Adsorbed layer on the triangular lattice, with V₁, W₁ and W₂

The infinite triangular lattice consists of the integer points (x, y), with metric R² = x² + xy + y². Each site has an occupation n = 0 or 1, and H = Σ V nᵢnⱼ + Σ W nᵢnⱼnₖ, counting each pair once, with couplings labelled by symmetry class. The particles model adatoms on the fcc hollow sites of a (111) face, ignoring any lower symmetry of the substrate. W₁ acts on every image of the equilateral triangle (0,0), (1,0), (0,1) (2 per site). W₂ acts on every image of the triangle (0,0), (1,0), (1,1) (6 per site).

class | R² | example | pairs per site
1 | 1 | (0,0) to (1,0) | 3

Bound the least energy per site E₀ at each coverage θ from 0 to 1, for (V₁, W₁, W₂) = (8, 1, −2), (10, 3, 1), (3, 1, 1), (−5, 1, 1), (3, −1, −1) and (3, 1, −2).

With spatial averages θ = ⟨n⟩, P = ⟨nᵢnⱼ⟩ and T = ⟨nᵢnⱼnₖ⟩, the energy per site is E = 3V₁P₁ + 2W₁T₁ + 6W₂T₂. An inequality that holds in every state of a small cluster can be averaged over all the cluster's symmetry images. That makes it a linear constraint on these moments in any configuration, periodic or not. Below, a, b, c, … are the values on a cluster's sites, in order, and brackets give the classes of their pairs. Coexisting domains of two structures attain the chord between their points (θ, E). Kanamori's method proves a chord to be E₀ by writing E minus the chord as a sum of nonnegative terms.

For (8, 1, −2), E = 24P₁ + 2T₁ − 12T₂. A search of periodic cells suggests these structures, with moments (θ, P₁, T₁, T₂):
I: the empty lattice; (0, 0, 0, 0); E = 0
II: particles only where x − y ≡ 0 mod 3 (3-site √3×√3 cell); (1/3, 0, 0, 0); E = 0
III: vacancies only where x − y ≡ 0 mod 3 (3-site √3×√3 cell); (2/3, 1/3, 0, 1/3); E = 4
IV: the full lattice; (1, 1, 1, 1); E = 14

On the triangle a (0,0), b (1,0), c (1,1) [ab, bc in class 1; abc in T₂], ⟨ab(1−c) + bc(1−a)⟩ = 2P₁ − 2T₂, so L₁ = P₁ − T₂ ≥ 0.
Chord I–II is exact, as E = 12L₁ + 12P₁ + 2T₁ ≥ 0.
On the equilateral triangle a (0,0), b (1,0), c (0,1) [all pairs in class 1], the integer N = a+b+c has ⟨N⟩ = 3θ and ⟨N²⟩ = 3θ + 6P₁, so (N−1)(N−2) ≥ 0 gives L₂ = 1 − 3θ + 3P₁ ≥ 0.
Chord II–III is exact, as E − (12θ − 4) = 12L₁ + 4L₂ + 2T₁ ≥ 0.
On (0,0), (1,0) [in class 1], L₃ = ⟨(1−a)(1−b)⟩ = 1 − 2θ + P₁ ≥ 0.
On (0,0), (1,0), (0,1) [all pairs in class 1; abc in T₁], ⟨a(1−b)(1−c) + b(1−a)(1−c) + c(1−a)(1−b)⟩ = 3θ − 6P₁ + 3T₁, so L₄ = θ − 2P₁ + T₁ ≥ 0.
Chord III–IV is exact, as E − (30θ − 16) = 12L₁ + 16L₃ + 2L₄ ≥ 0.

So at chemical potential μ the ground state has θ = 1/3 for 0 < μ < 12 and θ = 2/3 for 12 < μ < 30. A linear program at fixed θ also bounds E₀, starting from the range that the one-site moment leaves each term alone (Fréchet's inequalities). The table gives its bound at the θ of II and III as larger clusters are admitted, and the worst gap there, relative to the 100/27 by which III beats a random arrangement with the same θ, which has E = 208/27.

θ | 1/3 | 2/3 | gap
each term alone (Fréchet) | −4 | 0 | 108%
plus L on ≤ 3 sites | 0 | 4 | 0

For (10, 3, 1), E = 30P₁ + 6T₁ + 6T₂. The candidates are:
I: θ = 0, E = 0
II: θ = 1/3, E = 0
V: particles only where y ≡ 0 mod 2 (2-site cell); (1/2, 1/6, 0, 0); E = 5
III: θ = 2/3, E = 12
VI: vacancies only at (0,0), with periods (2,0), (0,2) (4-site 2×2 cell); (3/4, 1/2, 1/4, 1/4); E = 18
IV: θ = 1, E = 42

Chord I–II is exact, as E = 30P₁ + 6T₁ + 6T₂ ≥ 0.
Chord II–V is exact, as E − (30θ − 10) = 10L₂ + 6T₁ + 6T₂ ≥ 0.
On the sites of L₄, L₅ = ⟨(1−a)(1−b)(1−c)⟩ = 1 − 3θ + 3P₁ − T₁ ≥ 0.
On the rhombus a (0,0), b (1,0), c (0,1), d (1,1) [ab, ac, bc, bd, cd in class 1; abc, bcd in T₁; abd, acd in T₂], ⟨2abcd + b(1−a)(1−c)(1−d) + c(1−a)(1−b)(1−d)⟩ = 2θ − 6P₁ + 4T₁ + 2T₂, so L₆ = θ − 3P₁ + 2T₁ + T₂ ≥ 0.
Chord V–III is exact, as E − (42θ − 16) = 10L₂ + 6L₅ + 6L₆ ≥ 0.
Chord III–VI is exact, as E − (72θ − 36) = 30L₃ + 6L₅ + 6L₆ ≥ 0.
On the sites of L₁, L₇ = ⟨b(1−a)(1−c)⟩ = θ − 2P₁ + T₂ ≥ 0.
Chord VI–IV is exact, as E − (96θ − 54) = 54L₃ + 6L₄ + 6L₇ ≥ 0.
So θ = 1/3 for 0 < μ < 30, θ = 1/2 for 30 < μ < 42, θ = 2/3 for 42 < μ < 72 and θ = 3/4 for 72 < μ < 96. At θ = 2/3 the linear program's bound, with Fréchet's inequalities always kept, drops from 12 to 11 without L₅ and 10 without L₆. No other single L matters there.

For (3, 1, 1), E = 9P₁ + 2T₁ + 6T₂. The candidates are:
I: θ = 0, E = 0
II: θ = 1/3, E = 0
V: θ = 1/2, E = 3/2
VI: θ = 3/4, E = 13/2
IV: θ = 1, E = 17

Chord I–II is exact, as E = 9P₁ + 2T₁ + 6T₂ ≥ 0.
Chord II–V is exact, as E − (9θ − 3) = 3L₂ + 2T₁ + 6T₂ ≥ 0.
On the centred triangle a (1,−1), b (−1,0), c (0,0), d (0,1) [ac, bc, cd in class 1; abc, acd, bcd in T₂], L₈ = ⟨abcd + c(1−a)(1−b)(1−d)⟩ = θ − 3P₁ + 3T₂ ≥ 0.
Chord V–VI is exact, as E − (20θ − 17/2) = (17/2)L₅ + (21/4)L₆ + (1/4)L₈ ≥ 0.
Chord VI–IV is exact, as E − (42θ − 25) = 25L₃ + 2L₄ + 6L₇ ≥ 0.
So θ = 1/3 for 0 < μ < 9, θ = 1/2 for 9 < μ < 20 and θ = 3/4 for 20 < μ < 42.

For (−5, 1, 1), E = −15P₁ + 2T₁ + 6T₂. The candidates are:
I: θ = 0, E = 0
VI: θ = 3/4, E = −11/2
IV: θ = 1, E = −7

Chord I–VI is exact, as E + (22/3)θ = 2L₄ + 5L₇ + (1/3)L₈ ≥ 0.
Chord VI–IV is exact, as E − (−6θ − 1) = L₃ + 2L₄ + 6L₇ ≥ 0.
So θ = 3/4 for −22/3 < μ < −6. At θ = 3/4 the linear program's bound drops from −11/2 to −6 without L₄ and −27/4 without L₇. No other single L matters there.

For (3, −1, −1), E = 9P₁ − 2T₁ − 6T₂. The candidates are:
I: θ = 0, E = 0
II: θ = 1/3, E = 0
IV: θ = 1, E = 1

On the sites of L₄, ⟨ab(1−c) + ac(1−b) + bc(1−a)⟩ = 3P₁ − 3T₁, so L₉ = P₁ − T₁ ≥ 0.
Chord I–II is exact, as E = 6L₁ + 2L₉ + P₁ ≥ 0.
Chord II–IV is exact, as E − ((3/2)θ − 1/2) = 6L₁ + (1/2)L₅ + (3/2)L₉ ≥ 0.
So θ = 1/3 for 0 < μ < 3/2. At θ = 1/3 the linear program's bound drops from 0 to −2 without L₁ and −1/3 without L₉. No other single L matters there.

For (3, 1, −2), E = 9P₁ + 2T₁ − 12T₂. The candidates are:
I: θ = 0, E = 0
III: θ = 2/3, E = −1
IV: θ = 1, E = −1

Chord I–III is exact, as E + (3/2)θ = 12L₁ + (3/2)L₄ + (1/2)T₁ ≥ 0.
Chord III–IV is exact, as E + 1 = 12L₁ + L₃ + 2L₄ ≥ 0.
So θ = 2/3 for −3/2 < μ < 0. At θ = 2/3 the linear program's bound drops from −1 to −5 without L₁ and −4/3 without L₄. No other single L matters there.

The searches whose results were kept took 0.5 s.